Stability against breakup of charges (−1, +2, +1, −1, −2) of masses (5, 3, 3, 1, 1) in a plane

Five point charges move in a continuous plane, with H = Σ pᵢ²/2mᵢ + Σᵢ<ⱼ qᵢqⱼ/rᵢⱼ and ħ = 1. Particles 1 to 5 have charges −1, +2, +1, −1, −2 and masses 5, 3, 3, 1, 1. E is the bottom of the spectrum, at zero total momentum. Labels such as 12 name groups of particles. Is there a bound state, and by how much?

All bounds are rounded outwards (lower ones down, upper ones up). Percentages come from the printed numbers and, except the first trial function's, are rounded down.

By the HVZ theorem the continuum starts at the lowest breakup into two fragments. A trial energy proves binding only against lower bounds on those. A fragment with no attraction counts as 0, and a pair with attraction −g/r and ν = 1/mᵢ + 1/mⱼ has −2g²/ν. Triples are bounded below by a verified local energy (Barta) or by their pairs, and quadruples by a splitting into triples. Upper bounds come from Gaussians or from their own breakups. Rounded outwards:
12: g = 2, ν = 8/15, energy −15
13: g = 1, ν = 8/15, energy −3.75
24: g = 2, ν = 4/3, energy −6
25: g = 4, ν = 4/3, energy −24
34: g = 1, ν = 4/3, energy −1.5
35: g = 2, ν = 4/3, energy −6
123: [−15.0245, −15.0000], not shown to be below its pair 12
124: [−17.1181, −17.0292], at least 13% below its pair 12
125: [−26.2141, −26.0737], at least 8.6% below its pair 25
134: [−3.7579, −3.7500], not shown to be below its pair 13
135: [−6.0140, −6.0000], not shown to be below its pair 35
234: [−6.0107, −6.0000], not shown to be below its pair 24
235: [−24.1748, −24.0169], at least 0.070% below its pair 25
245: [−24.0656, −24.0000], not shown to be below its pair 25
345: [−6.0107, −6.0000], not shown to be below its pair 35
1234: [−17.8679, −17.1705]
1235: [−32.9120, −29.8807]
1245: [−26.6098, −26.0737]
1345: [−6.0147, −6.0000]
2345: [−26.9285, −25.6843]

The breakups are:
fragments | their charges | energy
1235 + 4 | 0, −1 | [−32.9120, −29.8807]
245 + 13 | −1, 0 | [−27.8156, −27.7500]
134 + 25 | −1, 0 | [−27.7579, −27.7500]
125 + 34 | −1, 0 | [−27.7141, −27.5737]
1245 + 3 | −2, +1 | [−26.6098, −26.0737]
2345 + 1 | 0, −1 | [−26.9285, −25.6843]
235 + 14 | +1, −2 | [−24.1748, −24.0169]
124 + 35 | 0, −1 | [−23.1181, −23.0292]
345 + 12 | −2, +1 | [−21.0107, −21.0000]
1234 + 5 | +1, −2 | [−17.8679, −17.1705]
123 + 45 | +2, −3 | [−15.0245, −15.0000]
135 + 24 | −2, +1 | [−12.0140, −12.0000]
234 + 15 | +2, −3 | [−6.0107, −6.0000]
1345 + 2 | −3, +2 | [−6.0147, −6.0000]
145 + 23 | −4, +3 | 0
The lowest is 1235 + 4.

A first trial function is exp(−Σ aᵢⱼrᵢⱼ²), with a₁₂ = 0.15, a₁₃ = 5.5, a₂₄ = 0.024, a₂₅ = 14, a₃₄ = 0.0060, a₃₅ = 0.026 and the rest zero. Its kinetic energy is Σaν ≈ (0.15 × 8/15 + 5.5 × 8/15 + 0.024 × 4/3 + 14 × 4/3 + 0.0060 × 4/3 + 0.026 × 4/3) ≈ 21.75. Each ⟨1/r⟩ is √(2π/Ω), where Ω is the pair's resistance in a network of conductances aᵢⱼ: Ω₁₂ = 5.538, Ω₁₃ = 0.1810, Ω₁₄ = 36.89, Ω₁₅ = 5.589, Ω₂₃ = 5.657, Ω₂₄ = 33.56, Ω₂₅ = 0.07132, Ω₃₄ = 36.95, Ω₃₅ = 5.707, Ω₄₅ = 33.63. The potential energy is −2 × 1.065 − 5.892 + 0.4127 + 2 × 1.060 + 2 × 1.054 − 2 × 0.4327 − 4 × 9.386 − 0.4124 − 2 × 1.049 + 2 × 0.4322 ≈ −43.44. The total, about −21.69, is 34% short of −32.9120.

Sums of such Gaussians, with every aᵢⱼ locally optimized as a random search adds terms, under a growing cap on their widths, give in ball arithmetic the upper bounds U. Margins are relative, and rounded down.
Gaussians | U | margin below −32.9120 | below −29.8807 (no proof) | seconds
1 | −21.78 | −33.9% | −27.2% | 0.05
4 | −27.13 | −17.6% | −9.21% | 0.3
12 | −27.70 | −15.9% | −7.30% | 0.8
35 | −29.7852 | −9.51% | −0.320% | 1.7
100 | −29.8835 | −9.21% | 0.00937% | 4.3
300 | −29.8922 | −9.18% | 0.0384% | 23

The best U is 0.012 below the fragments' own upper bound, but two upper bounds prove nothing. Binding stays unproved until 1235 + 4 can be shown to lie above −29.8922. A separate splitting of H into triples gives E ≥ −35.615, so the binding energy is at most 5.74.

In the last trial state (⟨1/r⟩ is rounded so as to raise the energy, and ⟨r⟩ is uncertified):
pairs | qᵢqⱼ | ⟨1/r⟩ | ⟨r⟩ | ⟨r⟩ of the pair alone
12 | −2 | 10.656 | 0.217 | 0.133
13 | −1 | 5.9607 | 0.314 | 0.267
14 | +1 | 0.033462 | 47.4 | –
15 | +2 | 5.3292 | 0.305 | –
23 | +2 | 4.1741 | 0.364 | –
24 | −2 | 0.033524 | 47.4 | 0.333
25 | −4 | 10.305 | 0.202 | 0.167
34 | −1 | 0.033580 | 47.4 | 0.667
35 | −2 | 5.1472 | 0.362 | 0.333
45 | +2 | 0.033409 | 47.4 | –